Free energy of the repulsive lattice gas on the stacked Shastry–Sutherland lattice

The infinite stacked Shastry–Sutherland lattice has sites A, B, C and D in each cell (x,y,z). The bonds are A–A(0,0,1), A–B, A–B(1,0,0), A–C, A–C(0,−1,0), A–D(1,−1,0), B–B(0,0,1), B–C, B–D, B–D(0,−1,0), C–C(0,0,1), C–D, C–D(1,0,0), D–D(0,0,1) and their translates, where a bare letter means cell 0. Each site holds n = 0 or 1 particles. The Boltzmann weight has a factor (3/4)^(nᵢnⱼ) for each bond and 2^nᵢ for each site. Z sums these weights on a box of N sites with free boundaries. Bound p = lim (ln Z)/N, which is −βf per site.

Bounds are rounded outwards (lower ones down, upper ones up), and the gaps between them come from the printed numbers.

Give the states 0, 1 independent probabilities (5/9, 4/9) on every site. By Gibbs–Bogoliubov, p is at least any state's entropy plus its mean log weight, here 0.6870 + (56/81) ln(3/4) + (4/9) ln 2, so p ≥ 0.7961.

Order the sites by z, then y, then x, then letter, and write the weight as a product of one factor W per site, which depends on that site and on a few earlier ones, its shield. Summing over the last site turns its W into a number R(shield), and so on backwards, so each site multiplies Z by between min R and max R. Moving a positive factor from some sites in one W to their translates in another leaves p unchanged, and can make R more even. Each site is numbered 0, and its shield 1, 2, … is the first k of its list, but always includes those before the semicolon, with which it interacts.
A: D(1,−1,0), C(0,−1,0), A(0,0,−1); D(0,−1,0), C(0,0,−1), A(−1,0,0), B(0,0,−1), B(1,0,−1), C(−1,0,0), D(1,0,−1)
B: A, A(−1,0,0), D(0,−1,0), B(0,0,−1); C(−1,0,0), C(0,0,−1), D(0,0,−1), A(0,1,−1), B(0,1,−1), D(1,0,−1)
C: B, A, C(0,0,−1); C(−1,0,0), A(0,1,−1), D(1,0,−1), D(0,0,−1), B(0,1,−1), B(1,1,−1), D(1,−1,0)
D: C, B, C(−1,0,0), D(0,0,−1); B(0,1,−1), A(−1,1,−1), D(−1,0,0), D(0,1,−1), C(−1,1,−1), C(0,1,−1)

With nothing moved, only the sites that interact with site 0 matter.
A: W = (3/4)^(n₀n₁ + n₀n₂ + n₀n₃) · 2^n₀, so R(000) = 1 + 2 = 3, R(001) = R(010) = R(100) = 1 + 3/2 = 5/2, R(011) = R(101) = R(110) = 1 + 9/8 = 17/8, R(111) = 1 + 27/32 = 59/32.
B: W = (3/4)^(n₀n₁ + n₀n₂ + n₀n₃ + n₀n₄) · 2^n₀, so R(0000) = 1 + 2 = 3, R(0001) = R(0010) = R(0100) = R(1000) = 1 + 3/2 = 5/2, R(0111) = R(1011) = R(1101) = R(1110) = 1 + 27/32 = 59/32, R(1111) = 1 + 81/128 = 209/128, and otherwise R = 17/8.
C: W = (3/4)^(n₀n₁ + n₀n₂ + n₀n₃) · 2^n₀, so R(000) = 1 + 2 = 3, R(001) = R(010) = R(100) = 1 + 3/2 = 5/2, R(011) = R(101) = R(110) = 1 + 9/8 = 17/8, R(111) = 1 + 27/32 = 59/32.
D: W = (3/4)^(n₀n₁ + n₀n₂ + n₀n₃ + n₀n₄) · 2^n₀, so R(0000) = 1 + 2 = 3, R(0001) = R(0010) = R(0100) = R(1000) = 1 + 3/2 = 5/2, R(0111) = R(1011) = R(1101) = R(1110) = 1 + 27/32 = 59/32, R(1111) = 1 + 81/128 = 209/128, and otherwise R = 17/8.
Hence 59/32 × 209/128 × 59/32 × 209/128 ≤ e^(4p) ≤ 3 × 3 × 3 × 3, and 0.551 ≤ p ≤ 1.099.

At k = 3, move factors from 3 of A to 0 of A; 2 of A to 0 of C; 1 of B to 0 of A; 2 of B to 0 of A; 4 of B to 0 of B; 1 of D to 0 of C; 3 of D to 0 of C and 4 of D to 0 of D.
A: W = (3/4)^(n₀n₁ + n₀n₂ + n₀n₃) · 2^n₀ · (6/7)^(3n₀ − n₂ − n₃), so R(000) = 1 + 1.259 = 2.259, R(001) = R(010) = 1.167 + 1.102 = 2.269, R(011) = 1.361 + 0.964 = 2.325, R(100) = 1 + 0.945 = 1.945, R(101) = R(110) = 1.1667 + 0.8265 ≈ 1.993, R(111) = 1.361 + 0.723 = 2.084.
B: W = (3/4)^(n₀n₁ + n₀n₂ + n₀n₃ + n₀n₄) · 2^n₀ · (7/6)^(−n₀ + n₁ + n₂ + n₄), so R(0000) = 2.714, R(0001) = R(0100) = R(1000) = 2.667, R(0010) = 1 + 1.286 = 2.286, R(0011) = R(0110) = R(1010) = 2.292, R(0101) = R(1001) = R(1100) = 2.674, R(0111) = R(1011) = R(1110) = 2.345, R(1101) = 1.588 + 1.148 = 2.736, R(1111) = 2.449.
C: W = (3/4)^(n₀n₁ + n₀n₂ + n₀n₃) · 2^n₀ · (6/7)^(3n₀), so R(000) = 1 + 1.259 = 2.259, R(001) = R(010) = R(100) = 1 + 0.945 = 1.945, R(011) = R(101) = R(110) = 1 + 0.708 = 1.708, R(111) = 1 + 0.531 = 1.531.
D: W = (3/4)^(n₀n₁ + n₀n₂ + n₀n₃ + n₀n₄) · 2^n₀ · (7/6)^(−n₀ + n₁ + n₃ + n₄), so R(0000) = 2.714, R(0001) = R(0010) = R(1000) = 2.667, R(0011) = R(1001) = R(1010) = 2.674, R(0100) = 1 + 1.286 = 2.286, R(0101) = R(0110) = R(1100) = 2.292, R(0111) = R(1101) = R(1110) = 2.345, R(1011) = 1.588 + 1.148 = 2.736, R(1111) = 2.449.
Hence, rounding outwards, 1.944 × 2.285 × 1.531 × 2.285 ≤ e^(4p) ≤ 2.326 × 2.737 × 2.260 × 2.737, and 0.685 ≤ p ≤ 0.919.

Next, arbitrary moved factors are optimized for each side separately, the lower one by a local search. The upper bound is then the Markov entropy decomposition, which replaces the entropy per site by that of a site given its shield. Gaps are relative to Δ = p − 0.7880, the gain over uniformly random states, which is 0.0167 at the midpoint of the best bounds.
k | shield states | p ≥ | p ≤ | gap/Δ | time
3 | 48 | 0.798 | 0.814 | 96% | 0.2 s
4 | 64 | 0.798 | 0.814 | 96% | 0.2 s
5 | 128 | 0.799 | 0.812 | 78% | 0.3 s
6 | 256 | 0.8015 | 0.8079 | 38% | 0.4 s
7 | 512 | 0.8029 | 0.8067 | 23% | 0.6 s
8 | 1,024 | 0.8038 | 0.8057 | 11% | 1 s
9 | 2,048 | 0.8039 | 0.8055 | 9.6% | 3 s
10 | 4,096 | 0.8040 | 0.8054 | 8.4% | 7 s

The Bethe approximation, 0.8050, is not excluded by the bounds. At k = 7, the upper bound is 1.099 with nothing moved, 0.8274 with one-site factors, 0.8068 with pairs and 0.8067 with triples, as with all factors.

The local distribution that attains the k = 10 upper bound has, uncertified, ⟨nᵢnⱼ⟩ = 0.183 and ⟨nᵢ⟩ = 0.449, against 0.198 and 0.444 in the product state. With the weight 2^(nᵢ) changed to w^(nᵢ), the bounds on p are these.
w | product state ≥ | k = 7 ≥ | k = 7 ≤
5/4 | 0.603 | 0.6099 | 0.6130
3/2 | 0.674 | 0.6806 | 0.6840
5/3 | 0.717 | 0.7239 | 0.7274
2 | 0.796 | 0.8029 | 0.8067
5/2 | 0.900 | 0.9070 | 0.9110
3 | 0.991 | 0.9982 | 1.0022
5 | 1.276 | 1.2827 | 1.2861